Freezing one spin at a time: a lower bound for an acyclic C₁₃H₁₅ anion in the Hubbard model

The neutral parent is C₁₃H₁₅, with the SMILES [CH2]C(=C)C(C=C([CH2])[CH2])=CC=CC=C. Its 13 carbons, numbered in that order, have one π orbital each, and the 12 bonds are 1–2–3, 4–5–6–7, 9–10–11–12–13, 2–4, 4–9 and 6–8. The Hamiltonian is H = −t Σ hᵢⱼ + U Σ nᵢ↑nᵢ↓, where hᵢⱼ = Σσ (c†ᵢσ cⱼσ + h.c.) hops along a bond. Here t = 1 and U = 2, so energies are in units of t.

We bound E₀, the lowest energy of this finite lattice model with 14 π electrons, from below using only 13×13 matrices.

Bounds are rounded outwards (lower ones down, upper ones up), unless marked “about”. Gaps and percentages come from the printed numbers.

The Hückel levels are ±2.175, ±1.732, ±1.618, ±1.126, ±0.618 and 0 (three times), so 14 free electrons leave an open shell, with four in the three orbitals at 0. Minimizing the one-body part and the interaction separately gives about −12.54. From above, the best determinant found, which breaks spin symmetry with |n↑ − n↓| up to 0.72, gives −7.702 and a matrix-product state of bond dimension 200 gives E₀ ≤ −8.405, a correlation energy of 0.703.

Every multiplet has a state with seven electrons of each spin. Write H = H↑ + H↓, where H↑ has the up spins' one-body terms and half of the interaction. The down electrons don't move in H↑ (a Falicov–Kimball model), so its minimum is found by freezing them on seven atoms, raising those by 1, and filling the lowest seven levels. H↓ has the same minimum. There are 1,716 patterns, in 918 symmetry classes, and all were bounded in interval arithmetic in 0.08 s. These are the lowest eight and the highest two. A bond is cut if just one of its ends holds a frozen electron.

frozen on | equivalent patterns | bonds cut | moving electrons there | energy ≥
{1, 2, 3, 4, 6, 10, 12} | 1 | 9 | 2.24 | −4.6733
{2, 4, 5, 6, 9, 11, 13} | 1 | 8 | 2.31 | −4.6028
{1, 3, 4, 6, 9, 10, 12} | 1 | 10 | 2.30 | −4.5981
{1, 3, 4, 6, 10, 11, 12} | 1 | 10 | 2.30 | −4.5948
{2, 4, 6, 7, 8, 10, 12} | 1 | 9 | 2.35 | −4.5839
{2, 5, 6, 9, 11, 12, 13} | 1 | 9 | 2.35 | −4.5785
{1, 3, 4, 5, 6, 10, 12} | 1 | 10 | 2.33 | −4.5746
{2, 5, 6, 9, 10, 11, 13} | 1 | 9 | 2.37 | −4.5703
{1, 3, 7, 8, 9, 12, 13} | 1 | 7 | not unique | −3.8094
{1, 2, 3, 7, 8, 12, 13} | 1 | 4 | not unique | −3.8014

With {1, 2, 3, 4, 6, 10, 12} frozen, the filled levels are −1.619, −1.303, −1, −0.535, −0.217 and 0 (twice), and the next is 1.000. Before rounding, the filled levels add up to the table's first energy, so E₀ ≥ 2×(−4.6733) = −9.3466. That closes 77% of the distance from −12.54 to the upper bound and leaves 134% of the correlation energy.

Nothing yet makes the frozen and the moving electrons share one density, as the two spins do at Sᶻ = 0 in any multiplet. Adding Σ wᵢ(nᵢ↑ − nᵢ↓) to H↑ and subtracting it from H↓ leaves H unchanged, and keeps the halves mirror images. A moving electron now pays wᵢ and a frozen one −wᵢ. The table gives mean densities per spin and atom for the pattern above, each rounded on its own, and tuned values of w, with w₁ = 0.

equivalent atoms | frozen | moving | trial state | w
1, 3 | 1 | 0.22 | 0.51 | 0
2 | 1 | 0.51 | 0.50 | −0.15
4 | 1 | 0.33 | 0.54 | −0.13
5 | 0 | 0.76 | 0.58 | −0.05
6 | 1 | 0.35 | 0.52 | −0.15
7, 8 | 0 | 0.86 | 0.52 | 0.01
9 | 0 | 0.74 | 0.59 | −0.09
10 | 1 | 0.30 | 0.54 | −0.14
11 | 0 | 0.74 | 0.59 | −0.08
12 | 1 | 0.32 | 0.53 | −0.13
13 | 0 | 0.79 | 0.56 | −0.05

lowest patterns now | bonds cut | filled levels' sum ≥ | Σw over the pattern | energy ≥
{2, 5, 6, 7, 8, 9, 12} | 8 | −5.0112 | −0.55 | −4.4612
{1, 2, 5, 7, 8, 9, 12} | 10 | −4.8604 | −0.4 | −4.4604
{2, 5, 7, 8, 9, 10, 12} | 11 | −4.9984 | −0.54 | −4.4584
{2, 4, 5, 7, 8, 10, 12} | 10 | −5.0373 | −0.58 | −4.4573
{2, 4, 5, 7, 8, 9, 12} | 8 | −4.9847 | −0.53 | −4.4547
{1, 3, 4, 6, 10, 11, 13} | 11 | −5.0044 | −0.55 | −4.4544

So E₀ ≥ 2×(−4.4612) = −8.9224, and the gap shrinks by 45%, to 74% of the correlation energy. For other U and electron numbers N the same steps give:

U | N | a lowest pattern at w = 0 | bonds cut | E₀ ≥ | with tuned w | E₀ ≤ (determinant)
−4 | 14 | {2, 5, 7, 8, 9, 11, 13} | 12 | −35.956 | −35.751 | −33.565
0.5 | 14 | {1, 2, 3, 4, 6, 10, 12} | 9 | −13.093 | −12.973 | −12.773
4 | 14 | {1, 2, 3, 4, 6, 10, 12} | 9 | −5.364 | −4.735 | −2.422
8 | 14 | {1, 2, 3, 4, 6, 10, 12} | 9 | 0.785 | 1.418 | 4.009
16 | 14 | {1, 2, 3, 4, 6, 10, 12} | 9 | 10.461 | 10.884 | 13.150
2 | 12 | {5, 7, 8, 9, 11, 13} | 9 | −11.347 | −10.923 | −9.702
2 | 16 | {2, 4, 6, 9, 10, 11, 12, 13} | 6 | −6.499 | −5.420 | −4.490